Completing the square for He₂H₂⁵⁺ as a piece of the diamond lattice

Nuclei 1–4, of charges 2, 1, 1, 2, are fixed at (0,1,0), (1,0,1), (2,1,2) and (3,2,1), in units of 1/√3. An electron in ℝ³, at distances r₁, …, r₄ from them, has H = −½Δ − 2/r₁ − 1/r₂ − 1/r₃ − 2/r₄ in atomic units. We bound its ground energy E from below by an inequality that holds point by point.

Bounds are rounded outwards (lower ones down, upper ones up). Gaps, and the percentages of them closed, come from the printed numbers.

For any real vector field F, ‖∇ψ + Fψ‖² ≥ 0 shows that E is at least the infimum of W = V + ½div F − ½|F|², V being H's potential. With unit vectors uᵢ pointing away from the nuclei, div uᵢ = 2/rᵢ. So F = 2u₁ + u₂ + u₃ + 2u₄ cancels V exactly, but reaches |F| = 6 far away and proves only E ≥ −18.

The point group C₂ makes the sites within {1,4} and {2,3} equivalent. The distances are
site | to 1 | to 2 | to 3 | to 4
1 | 0 | 1 | 1.63 | 1.91
2 | 1 | 0 | 1 | 1.63

Keep those cusps but let F = Σ fᵢuᵢ weaken with tᵢ = rᵢ/(rᵢ + 1). Then V + ½div F = Σ [(fᵢ − Zᵢ)/rᵢ + ½uᵢ·∇fᵢ], Zᵢ being the charges. Tuning the coefficients, and then searching among round ones nearby, gives
f₁ = 2 − 2.7t₁ − 3.5t₁² + 2.2t₁t₂ + t₁t₃ + 2.2t₁t₄,
f₂ = 1 − 1.6t₂ − 2.1t₂² + 1.3t₂t₁ + 1.1t₂t₃ + 0.6t₂t₄,
and the others by symmetry. Far away every t is 1, so Σ fᵢ = 2×1.2 + 2×0.3 = 3 and W = −4.5. At some nearer points, in floating point, with W from the two rounded columns before it:
point | all tᵢ | all fᵢ | V + ½div F | ½F² | W
centroid | 0.51 0.39 0.39 0.51 | 0.93 0.60 0.60 0.93 | −5.157 | 0.0005 | −5.158
midway 1–2 | 0.33 0.33 0.56 0.63 | 1.60 0.71 0.23 0.35 | −4.532 | 0.326 | −4.858
midway 2–3 | 0.56 0.33 0.33 0.56 | 0.69 0.71 0.71 0.69 | −4.773 | 0.397 | −5.170
midway 1–3 | 0.45 0.37 0.45 0.56 | 1.20 0.65 0.49 0.69 | −4.998 | 0.192 | −5.190
midway 1–4 | 0.49 0.49 0.49 0.49 | 1.13 0.43 0.43 1.13 | −4.581 | 0.272 | −4.853
At a nucleus W stays finite, but can depend on the direction of approach: −4.33 ± 0.83 at 1 and −5.04 ± 0.17 at 2. The lowest value that a search finds is −5.417, at the distances 1.9, 1.8, 1.0, 0.50 from the nuclei. Points prove nothing between them, so interval arithmetic covers space, up to symmetry, with about 90000 boxes, and proves W ≥ −5.42 in all of them and beyond. Hence E ≥ −5.42.

W is concave in the coefficients, so tuning them is a convex problem. The proved floors below come from unrounded coefficients, tuned with a penalty on their size and a margin far away to spare boxes; the last column is the optimum without those, on sample points and uncertified. If ten million boxes give no proof, the penalty is raised, and the table counts only the last try. Gaps are measured from the top of −5.160 ≤ E ≤ −5.145, which 12 Sturmian shells give in 1.5 s.
terms in fᵢ | coefficients | E ≥ | gap/(−E) | boxes | time | optimum
tᵢ | 2 | −9.08 | 76% | 2000 | 0.2 s | −9.03
up to tᵢ² | 4 | −7.39 | 44% | 8000 | 0.3 s | −7.27
up to tᵢ⁴ | 8 | −5.99 | 16% | 80000 | 0.7 s | −5.97
up to tᵢ², tᵢtⱼ | 10 | −5.42 | 5.3% | 80000 | 1.3 s | −5.39
up to tᵢ³, tᵢtⱼ | 12 | −5.4 | 5.0% | 100000 | 1.9 s | −5.38
up to tᵢ⁴, tᵢtⱼ, tᵢ²tⱼ, tᵢtⱼ² | 26 | −5.26 | 2.2% | 1000000 | 5.7 s | −5.26

From the optimum −7.27, two more powers of tᵢ close 61% of the gap, and the products tᵢtⱼ instead close 88%. Leaving out one product and its symmetric partners lowers the optimum −5.39 to −5.78 for t₁t₂ (1 apart), −5.54 for t₁t₄ (1.91 apart), −5.46 for t₁t₃ (1.63 apart) and −5.46 for t₂t₃ (1 apart).